Building a superpotential for a sum of two powers in two dimensions, one function at a time

In the continuum in two dimensions, H = −∇² + V(r) (ħ = 1, mass ½), with V(r) = r^(3/2) + 4√r. Bound the lowest level E with m = 0 and with |m| = 1 by factorizing H. Errors are relative to the kinetic energy.

Bounds are rounded outwards (lower ones down, upper ones up). Errors come from the printed numbers, unless stated otherwise.

For m = 0 and any φ(r), let A = d/dr − 1/(2r) + φ. On reduced radial functions H = A†A + L, where L = V + φ′ + φ/r − φ², so E ≥ inf L (Barta), as A†A ≥ 0. If the solution of Au = 0 has a finite norm and energy, it gives the upper bound ⟨L⟩. Maximizing inf L is a convex problem. Of 34 candidate terms, each step adds the one that does best and can be rounded and proved in interval arithmetic, with near ties going to the shorter formula. A few of the others, picked by rank, are compared with it, using unrounded and uncertified optima. The tables give each step's bounds, L at a few radii, and the time to round and prove the lower bound. Errors are measured from the middle of the node count's interval.

1. Alone, √r leaves an error of 27%. Using r e^(−0.5r) instead would make it 1.4 times as large, and using √(0.2 + r) instead would make it 1.6 times as large. With φ = 1.4√r, L = 2.1/√r + 4√r − 1.96r + r^(3/2) ≥ 5.06, tightest at r ≈ 0.74. Here u = √r exp(−14r^(3/2)/15).
2. Adding r/√(4 + r²) removes 86% of the error. That gain would be 84% as large with r/(4 + r²), under 1% with e^(−r) and under 1% with 1/r. With φ = 0.6√r + 1.77r/√(4 + r²), L = 0.9/√r + 4√r − 0.36r + r^(3/2) + 3.54/√(4 + r²) − 2.124r^(3/2)/√(4 + r²) − 3.1329r²/(4 + r²) − 1.77r²/(4 + r²)^(3/2) ≥ 5.376, tightest at r ≈ 0.34 and 1.2. Here u = √r exp(−0.4r^(3/2) − 1.77√(4 + r²)).
3. Adding r/(0.25 + r²) removes 61% of the error. That gain would be 64% as large with r e^(−2r), under 1% with 1/(1 + r) and under 1% with 1/√r. With φ = 0.22√r + 2.403r/√(4 + r²) + 0.0984r/(0.25 + r²), φ′ = 0.11/√r + 9.612/(4 + r²)^(3/2) − 0.3936(1 + 2r)(2r − 1)/(1 + 4r²)² and L ≥ 5.407, tightest at r ≈ 0.13, 0.47 and 1.1.

A validated node count gives 5.426890 < E < 5.426891, with a kinetic energy near 1.38.
step | lower | error | upper | error | L(0.06) | L(0.33) | L(0.69) | L(1.2) | L(2) | time
1 | 5.06 | 27% | 5.447 | 1.5% | 9.45 | 5.50 | 5.07 | 5.26 | 6.05 | 10 ms
2 | 5.376 | 3.7% | 5.42773 | 0.061% | 6.397 | 5.377 | 5.406 | 5.376 | 5.650 | 60 ms
3 | 5.407 | 1.4% | 5.4281 | 0.088% | 5.485 | 5.414 | 5.414 | 5.409 | 5.766 | 0.1 s

Refitting without one term multiplies the final unrounded error by 13 (√r), 7.0 (r/√(4 + r²)) and 2.6 (r/(0.25 + r²)). At step 3 the dual optimum (uncertified), the lowest-energy distribution that these terms can't rule out, puts probabilities 0.0967, 0.4100 and 0.4933 at r ≈ 0.1310, 0.4577 and 1.124. Its ⟨r⟩ ≈ 0.755 and ⟨V⟩ ≈ 4.06 compare with the true 0.752 and 4.05.

For |m| = 1, L = V + φ′ + 3φ/r − φ².

1. Alone, √r leaves an error of 13%. Using √(0.2 + r) instead would make it 1.3 times as large, and using r e^(−0.5r) instead would make it 1.5 times as large. With φ = 1.3√r, L = 4.55/√r + 4√r − 1.69r + r^(3/2) ≥ 7.82, tightest at r ≈ 1.2. Here u = r^(3/2) exp(−13r^(3/2)/15).
2. Adding r/(25 + r²) removes 93% of the error. That gain would be 99% as large with r/√(25 + r²). With φ = 0.5√r + 18.94r/(25 + r²), L = 1.75/√r + 4√r − 0.25r + r^(3/2) + 75.76/(25 + r²) − 18.94r^(3/2)/(25 + r²) − 396.6036r²/(25 + r²)² ≥ 8.086, tightest at r ≈ 0.69 and 1.7. Here u = r^(3/2) (25 + r²)^(−9.47) exp(−r^(3/2)/3).
3. Adding r e^(−r²) removes 48% of the error. That gain would be 60% as large with r^(3/4). With φ = 0.34√r + 22.2r/(25 + r²) + 0.089r e^(−r²), L = 1.19/√r + 4√r − 0.1156r + r^(3/2) + 88.8/(25 + r²) − 15.096r^(3/2)/(25 + r²) − 537.24r²/(25 + r²)² + 0.356e^(−r²) − 0.06052r^(3/2) e^(−r²) − 0.178r²e^(−r²) − 3.9516r²e^(−r²)/(25 + r²) − 0.007921r²e^(−2r²) ≥ 8.096, tightest at r ≈ 0.51 and 1.6.

A validated node count gives 8.106903 < E < 8.106904, with a kinetic energy near 2.22.
step | lower | error | upper | error | L(0.3) | L(0.76) | L(1.2) | L(1.8) | L(3) | time
1 | 7.82 | 13% | 8.128 | 0.95% | 10.16 | 8.08 | 7.82 | 8.13 | 9.68 | 10 ms
2 | 8.086 | 0.94% | 8.10741 | 0.023% | 8.314 | 8.088 | 8.101 | 8.088 | 8.631 | 60 ms
3 | 8.096 | 0.49% | 8.10732 | 0.019% | 8.145 | 8.101 | 8.098 | 8.099 | 8.586 | 0.1 s

At step 3 the dual optimum (uncertified), the lowest-energy distribution that these terms can't rule out, puts probabilities 0.215 and 0.785 at r ≈ 0.503 and 1.47. Its ⟨r⟩ ≈ 1.26 and ⟨V⟩ ≈ 5.89 compare with the true 1.26 and 5.89.

These factorizations alone put the excitation energy between 2.668 and 2.701.